A Coulomb centre in an anisotropic trap

A particle in three dimensions has H = p₁² + p₂² + p₃² − 4/r + x²/4 + y²/16 + z², with ħ = 1 and momenta p₁, p₂, p₃ along x, y, z. Enclose its lowest energy E₀.

Bounds are rounded outwards (lower ones down, upper ones up). Gaps and percentages come from the rounded numbers as printed.

Split the coefficient of pᵢ² as sᵢ² + tᵢ². Expanding Σ‖(sᵢ∂ᵢ + κxᵢ/r)ψ‖² ≥ 0 gives Σsᵢ²pᵢ² ≥ (κ/r)Σsᵢ(1 − xᵢ²/r²) − κ², and the last sum is at least that of the two smallest sᵢ, so κ can be set to cancel the Coulomb term. The rest of each kinetic term goes to the trap, as t²p² + w²x² ≥ tw.

All of the kinetic energy: s = (1, 1, 1) needs κ = 4/(1 + 1) = 2, so E₀ ≥ −4.

One share for all axes: s = (24/25, 24/25, 24/25) leaves t = (7/25, 7/25, 7/25), and needs κ = 4/(24/25 + 24/25) = 25/12, so E₀ ≥ −625/144 + 7/50 + 7/100 + 7/25 = −13861/3600 > −3.851.

A radial state sees the averages over the axes, (−∇² + V) with V = 7r²/16 − 4/r; call the bracket's lowest level ε. The state ψ = e^(−ar) has ⟨rⁿ⁺¹⟩/⟨rⁿ⟩ = (n + 3)/(2a), and kinetic energy a². So ⟨−∇² + V⟩ = a² + 21/(16a²) − 4a, which has a minimum near a = 2.13, and a = 2 gives ε ≤ 4 + 21/64 − 8 = −235/64 < −3.671. Hence E₀ ≤ ε ≤ −235/64 < −3.671.

So −3.851 ≤ E₀ ≤ −3.671, a gap of 4.0% of the kinetic energy (4.49). Numerically (uncertified) E₀ ≈ −3.7132. On the same scale the lower bounds −4.000 and −3.851 miss it by 6.4% and 3.1%, and the upper by 0.94%.